Quantum Max Cut on a tree with 8 vertices

On 8 qubits, hᵢⱼ = (1 − SWAPᵢⱼ)/2 projects on a singlet. Bound the top eigenvalue λ of Σ hᵢⱼ over the 7 edges 1–2, 2–3, 3–4, 3–6, 3–8, 5–6, 7–8.

Bounds are rounded outwards (lower ones down, upper ones up). Percentages come from the printed bounds, and the share of λ that the matching achieves is rounded down.

Any state's score bounds λ from below. A maximum cut, {1,3,5,7} | {2,4,6,8}, takes every edge, and scores 7/2 as a product state. Singlets on the matching 1–2, 3–4, 5–6, 7–8 leave 1/4 on the other edges, and score 4 + 3/4 = 4.75.

From above, a star of d edges has Σh ≤ (d+1)/2, so the positive parts of 2⟨h⟩ − 1 form a fractional matching. Its dual, yᵢ + yⱼ ≥ 1 with y = 1 on {1,3,5,7} (0 elsewhere), gives λ ≤ (7 + 4)/2 = 5.5.

Squares of Hermitian operators are nonnegative, and expand by h² = h and {hᵢⱼ, hᵢₖ} = (hᵢⱼ + hᵢₖ − hⱼₖ)/2. Images are under the 6 symmetries generated by (5 7)(6 8) and (1 5)(2 6).
  (8 − 7h₁₂ − 3h₂₃)² = 64 − 52.5h₁₂ − 28.5h₂₃ − 10.5h₁₃, weight 2, 3 images
  (4 − (h₂₃ + h₃₆ + h₃₈) − 3h₃₄)² = 16 − 4.5(h₂₃ + h₃₆ + h₃₈) − 10.5h₃₄ − 1.5(h₂₄ + h₄₆ + h₄₈) − 0.5(h₂₆ + h₂₈ + h₆₈), weight 4
  (7 − 2(h₂₃ + h₃₆ + h₃₈) − 5h₃₄)² = 49 − 15(h₂₃ + h₃₆ + h₃₈) − 30h₃₄ − 5(h₂₄ + h₄₆ + h₄₈) − 2(h₂₆ + h₂₈ + h₆₈), weight 2
The weighted sum is ≥ 0, with constant 3×2×64 + 4×16 + 2×49 = 546. Dropping non-edges, each coefficient of −h should reach 105:
  1–2, 5–6, 7–8: 2×52.5 = 105
  2–3, 3–6, 3–8: 2×28.5 + 4×4.5 + 2×15 = 105
  3–4: 4×10.5 + 2×30 = 102, short by 3
Since h ≤ 1, λ ≤ (546 + 3)/105 < 5.2286.

Diagonalization certifies 5.07771 ≤ λ ≤ 5.07772. Measured from the lower end, the stars are 8.3% off and these squares 3.0%. At level k of a hierarchy, a semidefinite program finds the best sum of squares of degree-k polynomials in Paulis or swaps:
  Pauli level 1 (9 moments): λ ≤ 7.0001, 38% off
  swap level 1 (53 moments): λ ≤ 5.0826, 0.096% off
  Pauli level 2 (53 moments): λ ≤ 5.07787, 0.0032% off
  swap level 1 plus products of two edges (70 moments): λ ≤ 5.07772, <0.001% off

Uncertified ⟨h⟩ at swap level 1 (in brackets, the top eigenstate), for one edge of each symmetry class: 0.94 (0.94) on 1–2, 0.48 (0.47) on 2–3, 0.84 (0.84) on 3–4.

Total spin 4 scores 0. For each lower total spin S, the top eigenvalue, and its bound from swap level 1 with ⟨hS²⟩ = S(S+1)⟨h⟩ imposed:
  S = 3, irrep [7,1], dimension 8 − 1 = 7: x/2 ≈ 2.618, where x² − 6x + 4 = 0; bound 2.619
  S = 2, irrep [6,2], dimension 28 − 8 = 20: 3.641; bound 3.726
  S = 1, irrep [5,3], dimension 56 − 28 = 28: 4.568; bound 4.680
  S = 0, irrep [4,4], dimension 70 − 56 = 14: x/2 ≈ 5.078, where x³ − 19x² + 104x − 144 = 0; bound 5.081
Only S = 0 has a bound reaching λ.

By the printed squares alone, the matching achieves 4.75/5.2286 ≥ 90.8% of λ.